Two-electron density-matrix bounds for singlet isodiazene (H₂NN) with N1–N2 at 2 Å, (10e, 9o)

The model geometry, chosen for the singlet, is planar C2v, with these bond lengths in Å: N1–N2 1.20; N1–H1, N1–H2 1.05. Angle: H1–N1–H2 111°. From there N1–N2 is set to 2 Å, the pieces moving rigidly. H is the Coulomb Hamiltonian of 10 electrons in the 9 natural orbitals of a ¹A₁ CASSCF/def2-SVP solution, with 3 inner orbitals (3 a₁) kept full. This finite model is defined by its integrals in double precision, and its lower bounds say nothing about the continuum.

Orbitals (C2v labels; main atomic weights):
1 (a₁): σ(N–H); N1 2s 57%, H 1s 33%
2 (b₂): mixed; N2 2p 84%, N1 2p 12%
3 (b₂): σ(N–H); N1 2p 49%, H 1s 34%
4 (a₁): σ(N1–N2); N1 2p 60%, N2 2p 20%
5 (b₁): π(N1–N2); N1 2p 63%, N2 2p 36%
6 (b₁): π*(N1–N2); N2 2p 63%, N1 2p 37%
7 (a₁): σ*(N1–N2); N2 2p 74%, N1 2p 13%
8 (b₂): σ*(N–H); H 1s 59%, N1 2p 36%
9 (a₁): σ*(N–H); H 1s 58%, N1 2s 21%

The determinant Φ with occupations |222220000⟩ lies at −109.5932 hartree. E is H's lowest singlet eigenvalue, in millihartree (mEh) from there, and −E will be called the correlation energy. How closely does each positivity condition bound E, and what does it forbid?

Energy bounds are rounded outwards (lower ones down, upper ones up). The gaps and percentages that follow come from the printed numbers, and are rounded down where marked ≥.

⟨H⟩ is linear in the one- and two-electron density matrices (the moments), so its minimum under conditions that every state obeys is a lower bound, here certified in interval arithmetic. The minimizing moments are called the optimum. With annihilators a, occupations n = a†a and their total N, ⟨B†B⟩ ≥ 0 for any linear combination B of monomials aa (D), a†a† (Q) or a†a (G). For aaa (T1) or a†aa (T2), the three-electron terms cancel in ⟨B†B + BB†⟩ ≥ 0. The moments are spin-invariant, and obey the sum rules ⟨X(N − 10)⟩ = ⟨XS_z⟩ = 0 for X = 1 or a†a. So the 10 electrons form 15 singlet and 30 triplet pairs, and the 8 holes 10 and 18. The 534 distinct moments fill blocks of these sizes.
operators | A₁ | A₂ | B₁ | B₂
D, Q, spin 0 | 19 | 6 | 8 | 12
D, Q, spin 1 | 10 | 6 | 8 | 12
G, spin 0 | 29 | 12 | 16 | 24
G, spin 1 | 29 | 12 | 16 | 24
T1, spin 1/2 | 72 | 48 | 52 | 68
T1, spin 3/2 | 20 | 24 | 18 | 22
T2, spin 1/2 | 220 | 144 | 158 | 207
T2, spin 3/2 | 92 | 72 | 70 | 90

H couples Φ by V = 209 mEh to a function with occupations |222202000⟩ that lies Δ = 261 above it, so those two alone reach about Δ/2 − √(V² + Δ²/4) = −116. Full CI (1,408 ¹A₁ functions) gives a state Ψ with the leading weights |222220000⟩ 0.746, |222202000⟩ 0.158, |222111100⟩ 0.030, |222020200⟩ 0.0099, |222102100⟩ 0.0060, |202222000⟩ 0.0042 and occupations 1.981, 1.975, 1.970, 1.922, 1.615, 0.402, 0.082, 0.027, 0.025. Another singlet lies only about 18 mEh higher, so an optimum may resemble a mixture of states more than Ψ. Ψ proves E ≤ −228.71 and is numerically exact, so a lower bound's gap to that is its own slack. Among cheaper upper bounds, CISD (73 functions) gives −196, CISDT (289 functions) gives −207 and CISDTQ (737 functions) gives −226.82.

In the ladder, Pauli caps each spin orbital at one electron. An eigenvalue is the least value of a condition's mean square over B with coefficients of norm 1, and the last column has those below −10⁻⁵ of the next two conditions, at each optimum.
conditions | E ≥ | gap | gap over −E | seconds | eigenvalues
D | −8795 | 8566.29 | 3745% | 0.2 | Q −4.0, G −20
D+Pauli | −7015 | 6786.29 | 2967% | 0.2 | Q −1.0, G −7.3
DQ | −2161 | 1932.29 | 845% | 0.3 | G −2.5, T1 −0.50
DG | −302.5 | 73.79 | 32% | 0.5 | Q −0.23, T1 −0.23
DQG | −264.4 | 35.69 | 16% | 0.4 | T1 −0.024, T2 −0.037
DQG+T1 | −246.74 | 18.03 | 7.9% | 0.8 | T2 −0.018
DQG+T2 | −231.74 | 3.03 | 1.3% | 6.3 | T1 −0.00050
DQG+T1+T2 | −231.70 | 2.99 | 1.3% | 6.6 | –

D alone lets orbital 2 [mixed] hold 4.30 electrons, and Pauli closes 21% of the D gap.

The D+Pauli optimum violates Q, for example on orbitals 1 [σ(N–H)] and 2 [mixed]. For B = a†₁↑a†₂↑, B†B = (1−n₁↑)(1−n₂↑) = 1 − n₁↑ − n₂↑ + n₁↑n₂↑ has the rounded mean 0.000 in Ψ, but −0.820 in that optimum. In all, Q closes 72% of the D+Pauli gap. Imposing this inequality alone gains next to nothing. All of Q on these 2 orbitals gives E ≥ −6823, or 4.0% of the gain from Q.

The DQ optimum violates G, for example on orbitals 5 [π(N1–N2)] and 6 [π*(N1–N2)]. For B = a†₅↑a₆↑, B†B = (1−n₅↑)n₆↑ = n₆↑ − n₅↑n₆↑ has the mean 0.187 in Ψ, but −0.623 in that optimum. In all, G closes 98% of the DQ gap. Imposing this inequality alone gives E ≥ −2156, or 0.3% of the gain from G. All of G on these 2 orbitals gives E ≥ −2153, or 0.4% of that gain.

The DG optimum violates Q, for example on orbitals 5 [π(N1–N2)] and 6 [π*(N1–N2)]. Take B₁ = a†₆↑a†₆↓ and B₂ = a†₅↑a†₅↓.
rounded mean of | Ψ | DG
B₁†B₁ = (1−n₆↑)(1−n₆↓) = 1 − n₆↑ − n₆↓ + n₆↑n₆↓ | 0.780 | 0.610
B₂†B₂ = (1−n₅↑)(1−n₅↓) = 1 − n₅↑ − n₅↓ + n₅↑n₅↓ | 0.173 | 0.067
B₁†B₂ = a₆↓a₆↑a†₅↑a†₅↓ = a†₅↑a†₅↓a₆↓a₆↑ | −0.356 | −0.334
In the last column the cross term's size exceeds the Cauchy–Schwarz limit √(0.610×0.067) = 0.202. For B = B₁ + 2B₂, ⟨B†B⟩ = 0.610 + 4×0.067 − 4×0.334 = −0.458, against 0.048 in Ψ. In all, Q closes 52% of the DG gap. Imposing this 2×2 block alone gives E ≥ −301.8, or 1.8% of the gain from Q. All of Q on these 2 orbitals gives E ≥ −293.9, or 23% of that gain.

The DQG optimum violates T1, for example on orbitals 2 [mixed], 4 [σ(N1–N2)] and 7 [σ*(N1–N2)]. For B = a₇↑a₄↑a₂↓ (braces are anticommutators), {B†, B} = n₂↓n₄↑n₇↑ + (1−n₂↓)(1−n₄↑)(1−n₇↑) = 1 − n₂↓ − n₄↑ − n₇↑ + n₂↓n₄↑ + n₂↓n₇↑ + n₄↑n₇↑ has the mean 0.005 in Ψ, but −0.005 in that optimum. In all, T1 closes 49% of the DQG gap. Imposing this inequality alone gains next to nothing. All of T1 on these 3 orbitals gives E ≥ −264.2, or 1.1% of the gain from T1.

The DQG optimum violates T2, for example on orbitals 4 [σ(N1–N2)], 6 [π*(N1–N2)] and 7 [σ*(N1–N2)]. Take B₁ = a†₄↓a₆↑a₄↑ and B₂ = a†₇↓a₇↑a₆↑.
rounded mean of | Ψ | DQG
{B₁†, B₁} = n₄↑(1−n₄↓)n₆↑ + (1−n₄↑)n₄↓(1−n₆↑) = n₄↓ − n₄↑n₄↓ + n₄↑n₆↑ − n₄↓n₆↑ | 0.029 | 0.040
{B₂†, B₂} = n₆↑n₇↑(1−n₇↓) + (1−n₆↑)(1−n₇↑)n₇↓ | 0.012 | −0.002
{B₁†, B₂} = −[n₆↑ + (1−n₆↑)]a†₄↑a†₇↓a₇↑a₄↓ = −a†₄↑a†₇↓a₇↑a₄↓ | 0.016 | 0.019
The last column's −0.002 for B₂ is already impossible, and the cross term makes it worse. For B = B₁ − 2B₂, ⟨B†B + BB†⟩ = 0.040 − 4×0.002 − 4×0.019 = −0.044, against 0.013 in Ψ. In all, T2 closes 92% of the DQG gap. Imposing this 2×2 block alone gives E ≥ −263.9, or 1.5% of the gain from T2. All of T2 on these 3 orbitals gives E ≥ −263.7, or 2.1% of that gain.

The DQG+T1 optimum violates T2, for example on orbitals 4 [σ(N1–N2)], 5 [π(N1–N2)] and 7 [σ*(N1–N2)]. Take B₁ = a†₅↓a₅↑a₄↑ and B₂ = a†₇↓a₇↑a₄↑.
rounded mean of | Ψ | DQG+T1
{B₁†, B₁} = n₄↑n₅↑(1−n₅↓) + (1−n₄↑)(1−n₅↑)n₅↓ = n₅↓ + n₄↑n₅↑ − n₄↑n₅↓ − n₅↑n₅↓ | 0.0085 | 0.0097
{B₂†, B₂} = n₄↑n₇↑(1−n₇↓) + (1−n₄↑)(1−n₇↑)n₇↓ | 0.0069 | 0.0060
{B₁†, B₂} = [n₄↑ + (1−n₄↑)]a†₅↑a†₇↓a₇↑a₅↓ = a†₅↑a†₇↓a₇↑a₅↓ | 0.0048 | 0.0086
In the last column the cross term's size exceeds the Cauchy–Schwarz limit √(0.0097×0.0060) = 0.0076. For B = B₁ − B₂, ⟨B†B + BB†⟩ = 0.0097 + 0.0060 − 2×0.0086 = −0.0015, against 0.0058 in Ψ. In all, T2 closes 83% of the DQG+T1 gap. Imposing this 2×2 block alone gains next to nothing. All of T2 on these 3 orbitals gives E ≥ −246.72, or 0.1% of the gain from T2.

The optima's moments, here and above, are uncertified. In this selection, n with no arrow counts both spins, and S is an orbital's spin.
rounded mean of | Ψ | DQG+T1+T2 | DQG+T1 | DQG | DQ
n₁ | 1.981 | 1.980 | 1.979 | 1.973 | 1.667
n₂ | 1.975 | 1.952 | 1.927 | 1.884 | 1.057
n₃ | 1.970 | 1.963 | 1.953 | 1.938 | 1.281
n₄ | 1.922 | 1.911 | 1.893 | 1.889 | 1.148
n₅ | 1.615 | 1.626 | 1.616 | 1.635 | 1.104
n₆ | 0.402 | 0.419 | 0.442 | 0.470 | 1.055
n₇ | 0.082 | 0.095 | 0.128 | 0.138 | 0.962
n₈ | 0.027 | 0.028 | 0.031 | 0.037 | 0.854
n₉ | 0.025 | 0.026 | 0.031 | 0.035 | 0.872
a†₆↑a†₆↓a₅↓a₅↑ | −0.356 | −0.340 | −0.343 | −0.322 | −0.309
a†₇↑a†₇↓a₄↓a₄↑ | −0.108 | −0.118 | −0.149 | −0.157 | −0.095
a†₈↑a†₈↓a₃↓a₃↑ | −0.063 | −0.064 | −0.068 | −0.069 | −0.047
S₄·S₇ | −0.024 | −0.021 | −0.028 | −0.029 | −0.006
S₆·S₇ | −0.016 | −0.017 | −0.021 | −0.033 | 0.016

So −231.70 ≤ E ≤ −228.71. CISD provably holds at least 196/264.4 ≥ 74.1% of the correlation energy by DQG, and 196/231.70 ≥ 84.5% by DQG+T1+T2.